Coupled CH₃ and CD₃ tops in 2-methyl-1-butene

In 2-methyl-1-butene (SMILES C=C(C)CC), with the dihedral C(also bonded to H and H)–C–C–C near 115°, top 1 is a CH₃ on C and top 2 a CD₃ on C. Let φᵢ be top i's angle from the potential's minimum, right-handed about the bond that points out to it. With pᵢ = −i∂/∂φᵢ, yᵢ = 1 − cos 3φᵢ and sᵢ = sin 3φᵢ, the model on the torus is, in cm⁻¹,

H = 5.41p₁² + 2.82p₂² − 0.03p₁p₂ + 316y₁ + 515y₂ + 10y₁y₂ − 14s₁s₂.

The potential was fitted to MP2/def2-TZVP energies of relaxed structures (rms error 30 cm⁻¹), and the kinetic terms come from the moments of inertia; the rounded numbers define H. Each pᵢ is conserved modulo 3. Let E(σ₁,σ₂) be the lowest level with pᵢ ≡ σᵢ, and bound E(0,0), E(1,0), E(0,1), E(1,1) and E(1,−1) well enough to order them. All claims are about this model, not about experiment.

Bounds, including derived ones and the separated tops' levels, are rounded outwards (lower ones down, upper ones up), unless marked ≈. The percentage comes from the printed numbers.

First separate the tops, using −0.03p₁p₂ ≥ −0.015(p₁² + p₂²), 10y₁y₂ ≥ 0 and −14s₁s₂ ≥ −7(s₁² + s₂²). Then H ≥ h₁ + h₂, with h₁ = 5.395p₁² + 316y₁ − 7s₁² and h₂ = 2.805p₂² + 515y₂ − 7s₂². Plane waves with a bounded tail give their two lowest levels from below: h₁ has 82.858 and 242.471 for σ = 0, and 82.859 and 242.433 for σ = ±1; h₂ has 78.038 and 230.997 for σ = 0, and 78.038 and 230.997 for σ = ±1. The sum of the two tops' lowest levels bounds a sector's lowest level. The smaller sum with one top excited, β, bounds its next level.

sector | separable bound | β
(0,0) | 160.896 | 313.855
(1,0) | 160.897 | 313.856
(0,1) | 160.896 | 313.855
(1,1) | 160.897 | 313.856
(1,−1) | 160.897 | 313.856

Against the upper bound E(0,0) ≤ 163.864037 found below, this is 2.97 too low (1.8% of E(0,0), in 400 ms), whereas the product state closest to the last Ritz vector below gives E(0,0) ≤ 163.879, 0.015 higher. Switching on one coupling at a time (uncertified), −0.03p₁p₂ moves the level by −0.00029 and leaves a slack of 0.32; 10y₁y₂ moves the level by 0.11 and leaves a slack of 0.11; −14s₁s₂ moves the level by −0.019 and leaves a slack of 2.5.

In waves with pᵢ = σᵢ + 3kᵢ, the diagonal is the kinetic energy plus 841, and the elements for a step in (p₁, p₂) are −163 for ±(3, 0), −262.5 for ±(0, 3), 6 for ±(3, 3) and −1 for ±(3, −3). Keep |kᵢ| ≤ M. The Ritz vector's mean and variance, evaluated exactly, go into Temple's inequality with β. In the table it first beats the separable bound at M = 4, where it is 164.091 − 211.86/(313.855 − 164.091) ≈ 162.68 for E(0,0). Differences between sectors are taken before the levels' bounds are rounded.

M | E(0,0) | E(1,0) − E(0,0) | E(0,1) − E(0,0) | E(1,1) − E(1,−1) | time
1 | [−1003, 280] | [−1435, 1286] | [−1382, 1285] | [−1565, 1567] | 10 ms
2 | [108, 184] | [−78, 77] | [−78, 78] | [−82, 82] | 20 ms
3 | [154, 167] | [−13, 13] | [−14, 13] | [−15, 15] | 30 ms
4 | [162.6, 164.1] | [−1.5, 1.5] | [−1.8, 1.6] | [−1.9, 1.9] | 50 ms
5 | [163.779, 163.876] | [−0.10, 0.10] | [−0.14, 0.11] | [−0.15, 0.15] | 80 ms
6 | [163.8604, 163.8645] | [−0.0031, 0.0048] | [−0.007, 0.005] | [−0.007, 0.007] | 100 ms
7 | [163.863945, 163.864044] | [0.00071, 0.00091] | [−0.00019, 0.00011] | [−0.00019, 0.00019] | 200 ms
8 | [163.864034, 163.864037] | [0.0008092, 0.0008125] | [−3.4×10⁻⁶, 1.8×10⁻⁶] | [−3.5×10⁻⁶, 3.5×10⁻⁶] | 200 ms
9 | [163.864036, 163.864037] | [0.00081084, 0.00081088] | [−2.6×10⁻⁸, 3.5×10⁻⁸] | [−4.4×10⁻⁸, 4.4×10⁻⁸] | 300 ms
10 | [163.864036, 163.864037] | [0.00081086, 0.00081087] | [1.533×10⁻⁸, 1.584×10⁻⁸] | [−3.7×10⁻¹⁰, 3.7×10⁻¹⁰] | 400 ms
11 | [163.864036, 163.864037] | [0.00081086, 0.00081087] | [1.5690×10⁻⁸, 1.5694×10⁻⁸] | [−2.3×10⁻¹², 2.3×10⁻¹²] | 400 ms
12 | [163.864036, 163.864037] | [0.00081086, 0.00081087] | [1.5692×10⁻⁸, 1.5693×10⁻⁸] | [−3.0×10⁻¹⁴, −0.9×10⁻¹⁴] | 600 ms
13 | [163.864036, 163.864037] | [0.00081086, 0.00081087] | [1.5692×10⁻⁸, 1.5693×10⁻⁸] | [−1.9689×10⁻¹⁴, −1.9623×10⁻¹⁴] | 800 ms

The sign of E(1,0) − E(0,0) is fixed at M = 7, the sign of E(0,1) − E(0,0) is fixed at M = 10 and the sign of E(1,1) − E(1,−1) is fixed at M = 12. The last row's bounds also put E(1,0) − E(0,1) in [0.00081084, 0.00081085] and E(1,1) − E(1,0) in [1.5692×10⁻⁸, 1.5693×10⁻⁸], so the order in 2-methyl-1-butene is E(0,0) < E(0,1) < E(1,0) < E(1,1) < E(1,−1). The splitting E(1,0) − E(0,0) is 24.308 to 24.310 MHz. For independent tops the splittings would add; here the mean of E(1,±1) departs from that by an amount in [5.37×10⁻¹⁴, 5.39×10⁻¹⁴]. Alone, and uncertified, −0.03p₁p₂ would make E(1,1) − E(1,−1) equal to −1.9×10⁻¹⁴, and −14s₁s₂ to 4.1×10⁻¹⁷.

Gaps and ratios use the printed bounds unless stated. Intermediate decimals and uncertified values are each rounded from full precision. The conclusions use the row M = 13.